The best order of 6 unequal ions in a linear harmonic trap

6 classical particles move on the x axis: 1 of kind A (charge q = 1, trap energy 0.5x²), 3 of kind B (charge q = 3, trap energy 0.5x²) and 2 of kind C (charge q = 4, trap energy 0.5x²). A pair at distance r adds qq′/r. Find the order in the ground state, and enclose its energy E₀.

Bounds, including the cost of other orders, are rounded outwards (lower ones down, upper ones up), and the closest rival's energy down and its slack up. Percentages come from the printed bounds.

Clusters first. Write each trap energy as kx²/2. The k total 6, so Lagrange's identity bounds the trap energy below by Σ_pairs kk′r²/12, and each pair can be minimized alone.
pair | number | energy | best r | minimum
AB | 3 | (1/12)r² + 3/r | 2.621 | 1.7171
AC | 2 | (1/12)r² + 4/r | 2.884 | 2.0801
BB | 3 | (1/12)r² + 9/r | 3.78 | 3.5717
BC | 6 | (1/12)r² + 12/r | 4.16 | 4.3267
CC | 1 | (1/12)r² + 16/r | 4.579 | 5.2415
So E₀ ≥ 51.22. The sum of a triple's three such pair energies has the minimum (certified as below) BAB 7.193 (×3), BAC 8.282 (×6), CAC 9.524 (×1), BBB 11.955 (×1), BBC 13.470 (×6), CBC 15.119 (×3). Each pair lies in 4 triples, and dividing the total by 4 gives E₀ ≥ 54.73. The 15 clusters of 4, divided by 6, give 58.80. The 6 clusters of 5, divided by 4, give 61.47.

In a fixed order each pair energy is convex in x′ − x, so it lies above its tangent at trial positions, a constant force qq′/r². The particles then decouple. With G the net force on one from the others, minimizing kx²/2 − Gx gives E ≥ E_trial − Σ (kx − G)²/(2k) for that whole order. Take CBABBC at −4.1, −1.9, −0.7, 0.4, 2.1, 4.2. For each later particle, a row gives the distance, the pair energy and the force on that particle.
C₁ | 2.2, 5.4545, 2.479 | 3.4, 1.1765, 0.346 | 4.5, 2.6667, 0.593 | 6.2, 1.9355, 0.312 | 8.3, 1.9277, 0.232
B₂ | 1.2, 2.5, 2.083 | 2.3, 3.913, 1.701 | 4, 2.25, 0.563 | 6.1, 1.9672, 0.322
A₃ | 1.1, 2.7273, 2.479 | 2.8, 1.0714, 0.383 | 4.9, 0.8163, 0.167
B₄ | 1.7, 5.2941, 3.114 | 3.8, 3.1579, 0.831
B₅ | 2.1, 5.7143, 2.721
particle | G | kx | slack
C₁ | −3.962 | −4.1 | 0.0095
B₂ | −2.19 | −1.9 | 0.042
A₃ | −0.6 | −0.7 | 0.0050
B₄ | 0.828 | 0.4 | 0.092
B₅ | 1.651 | 2.1 | 0.10
C₆ | 4.273 | 4.2 | 0.0027
The rows' pair energies sum to 13.1609 + 10.6302 + 4.615 + 8.452 + 5.7143, and the trap adds 21.5600. The minimum for CBABBC is therefore in [63.88, 64.14].

trial for CBABBC | lower | upper | gap/E₀
equal spacing 1.7 from −4.25, matched to the equilibrium | 47 | 67 | 31%
equilibrium rounded to 0.1 | 63.88 | 64.14 | 0.41%
equilibrium rounded to 0.01 | 64.1094 | 64.1120 | 0.0041%
equilibrium rounded to 0.001 | 64.111646 | 64.111669 | 3.6×10⁻⁵%
Measured from the final upper bound, the cluster bounds leave 20%, 15%, 8.3% and 4.1%.

The closest rival, CABBBC, taken at −3.9, −2.1, −1, 0.5, 2.2, 4.3, has the unbalanced forces 0.058, 0.152, −0.4, 0.618, −0.443, 0.015, so it can't go below its energy less its slack, 65.552 − 0.383 = 65.169. Certifying all 30 orders (up to reflection) at their equilibria, in interval arithmetic, took 0.04 s. The table has the lowest 14 and the highest two.
rank | order | spacings | E, at least
1 | CBABBC | 2.16, 1.23, 1.11, 1.63, 2.14 | 64.111666
2 | CABBBC | 1.80, 1.07, 1.55, 1.62, 2.12 | 65.52
3 | BCABBC | 2.01, 1.40, 1.12, 1.63, 2.13 | 65.55
4 | BBBACC | 1.85, 1.62, 1.13, 1.40, 2.31 | 65.60
5 | BCBABC | 1.99, 1.81, 1.11, 1.23, 2.15 | 65.61
6 | BBABCC | 1.87, 1.23, 1.10, 1.81, 2.29 | 65.78
7 | BBCABC | 1.84, 1.77, 1.25, 1.25, 2.15 | 66.14
8 | BBACBC | 1.86, 1.24, 1.24, 1.79, 2.13 | 66.23
9 | BCBBAC | 1.97, 1.80, 1.55, 1.07, 1.80 | 67.07
10 | BCABCB | 2.01, 1.40, 1.12, 1.81, 1.99 | 67.07
11 | BABBCC | 1.52, 1.05, 1.54, 1.81, 2.27 | 67.34
12 | BBBCAC | 1.83, 1.61, 1.72, 1.19, 1.81 | 67.53
13 | BBCACB | 1.84, 1.77, 1.26, 1.42, 2.00 | 67.63
14 | BACBBC | 1.54, 1.17, 1.72, 1.62, 2.12 | 67.65
29 | ABBCCB | 1.02, 1.54, 1.69, 1.95, 1.95 | 72.91
30 | ABCCBB | 1.01, 1.68, 1.87, 1.74, 1.81 | 73.44
The first equilibrium's energy is at most 64.111667. So 64.111666 ≤ E₀ ≤ 64.111667, and the ground state is CBABBC. Any inequivalent order costs at least 1.4 more, about 2.2% of E₀.